Moment bounds for a linear bridge between formally t₂g² and t₂g³ ions

The cluster has eight orbitals and nine electrons, with model parameters in eV:
- ions A and B: orbitals xz, yz and xy at ε = −5.8, with yz raised by 0.3; U = 4, J = 0.8
- ligand L: orbitals x and y at ε = −6; U = 3, J = 0.6
Each atom has Σ εᵢnᵢ + U Σ nᵢ↑nᵢ↓, plus Kanamori's (U − 5J/2)nᵢnⱼ − 2J Sᵢ·Sⱼ + J(c†ᵢ↑c†ᵢ↓cⱼ↓cⱼ↑ + h.c.) for each pair of its orbitals. The hopping −t Σσ (c†ᵢσ cⱼσ + h.c.) has t = 0.9 for A(xz)–L(x), A(yz)–L(y), B(xz)–L(x) and B(yz)–L(y).

E(S) is this finite model's lowest energy with total spin S, measured from −36.6 eV, the rounded minimum without hopping. Do high-degree operators on single atoms or bilinears between atoms give the better lower bound?

Bounds are rounded outwards (lower ones down, upper ones up). Gaps and percentages come from the printed numbers, and those marked ≤ are rounded up.

Writing n(s) for n electrons with spin s, the interacting atoms have these lowest energies at and near their fillings:
- A and B: 2(0) at −8.4; 2(1) at −10; 3(1/2) at −9.954; 3(3/2) at −12.3; 4(0) at −7.830; 4(1) at −9.3
- L: 1(1/2) at −6; 2(0) at −9.6; 2(1) at −10.8; 3(1/2) at −12; 4(0) at −12

Without hopping, a lowest state has 3(3/2) on A, 3(1/2) on L and 3(3/2) on B, at −12.3 − 12 − 12.3. With it, numerical eigenvectors give E(1/2) ≤ −1.16751, E(3/2) ≤ −1.26630, E(5/2) ≤ −1.34239 and E(7/2) ≤ −0.3556. For certified lower bounds we minimize ⟨H⟩ over symmetric moments that make ⟨X†Y⟩ positive semidefinite for X and Y in one list for the whole cluster, in a state annihilated by Σnᵢ − 9, by the total Sᶻ − S and S⁺, and by operators that lead to an impossible sector. The list always has 1, c, c† and the bilinears within each atom.

One route adds the bilinears between atoms, which gives the D, Q and G conditions. The other makes each interacting atom's density matrix positive, and adds the spin-½ parts of its cubic operators c†cc and quintic ones c†c†ccc, with adjoints, in which just one orbital, a hopping one, appears an odd number of times. For example, with A's orbitals numbered in order, the commutator of c₁↑ with that atom's energy is −5.8c₁↑ + 4n₁↓c₁↑ + 1.6n₂↑c₁↑ + 2.4n₂↓c₁↑ − 0.8S⁻₂c₁↓ + 0.8c†₁↓c₂↓c₂↑ + 1.6n₃↑c₁↑ + 2.4n₃↓c₁↑ − 0.8S⁻₃c₁↓ + 0.8c†₁↓c₃↓c₃↑. Spin dressing adds Sᶻc↑ + S⁻c↓, with an ion's spin and another atom's hopping electron.

constraints | moments for each S | seconds | E(1/2) ≥ | E(3/2) ≥ | E(5/2) ≥ | gap/|E(5/2)|
atomic density matrices | 213, 213, 213 | 0.8 | −4.410 | −4.096 | −3.291 | 145%
those + cubic | 509, 509, 509 | 3.6 | −2.096 | −2.037 | −1.680 | 25%
those + cubic + quintic | 2689, 2689, 2689 | 62 | −1.973 | −1.931 | −1.629 | 21%
DQG | 366, 366, 366 | 1.1 | −1.480 | −1.501 | −1.3435 | 0.083%
DQG + atomic density matrices | 431, 431, 431 | 2.7 | −1.479 | −1.501 | −1.3434 | 0.075%
both routes | 2835, 2835, 2835 | 76 | −1.463 | −1.481 | −1.34326 | 0.065%
both + spin dressing | 3242, 3242, 3242 | 116 | −1.423 | −1.455 | −1.34318 | 0.059%

For the sextet, which hopping takes down to −1.34 eV, the atomic route leaves 258 times the gap that DQG does. The trial states put the quartet 76.09 meV above the sextet, but the best bracket on E(3/2) is 188.7 meV wide, so the table doesn't prove that order. These are some uncertified optimal moments for S = 5/2, each rounded on its own, where a hop is Σσ (c†c + h.c.).

mean of | first row | with cubic | DQG | last row | trial state, symmetrized
electrons in A(xz) | 1.000 | 0.998 | 1.044 | 1.044 | 1.044
electrons in A(yz) | 1.000 | 0.984 | 0.912 | 0.912 | 0.912
electrons in A(xy) | 1.000 | 1.000 | 1.000 | 1.000 | 1.000
electrons in L(x) | 1.500 | 1.513 | 1.907 | 1.908 | 1.911
electrons in L(y) | 1.500 | 1.522 | 1.180 | 1.180 | 1.178
spin squared on A | 3.642 | 3.449 | 3.420 | 3.420 | 3.420
hop A(xz)–L(x) | 0.962 | 0.734 | 0.388 | 0.388 | 0.386
hop A(yz)–L(y) | 0.962 | 0.742 | 0.959 | 0.959 | 0.960
spin product of A and B | 0.635 | 1.284 | 1.959 | 1.959 | 1.961

Scaling every hopping changes the comparison as follows.

S | factor | E(S) ≤ | with cubic | gap | DQG | gap
1/2 | 0.25 | −0.0722 | −0.1715 | 138% | −0.1044 | 45%
1/2 | 0.5 | −0.2906 | −0.641 | 121% | −0.407 | 40%
1/2 | 2 | −4.3029 | −5.794 | 35% | −4.735 | 10%
1/2 | 4 | −12.9218 | −14.542 | 13% | −13.237 | 2.4%
3/2 | 0.25 | −0.0816 | −0.1636 | 100% | −0.1081 | 32%
3/2 | 0.5 | −0.3259 | −0.617 | 89% | −0.4199 | 29%
3/2 | 2 | −4.4355 | −5.651 | 27% | −4.708 | 6.1%
3/2 | 4 | −13.1646 | −14.075 | 6.9% | −13.276 | 0.85%
5/2 | 0.25 | −0.091009 | −0.1264 | 39% | −0.091066 | 0.063%
5/2 | 0.5 | −0.35968 | −0.501 | 39% | −0.36000 | 0.089%
5/2 | 2 | −4.2501 | −4.665 | 9.8% | −4.2517 | 0.038%
5/2 | 4 | −11.17148 | −11.475 | 2.7% | −11.17220 | ≤0.01%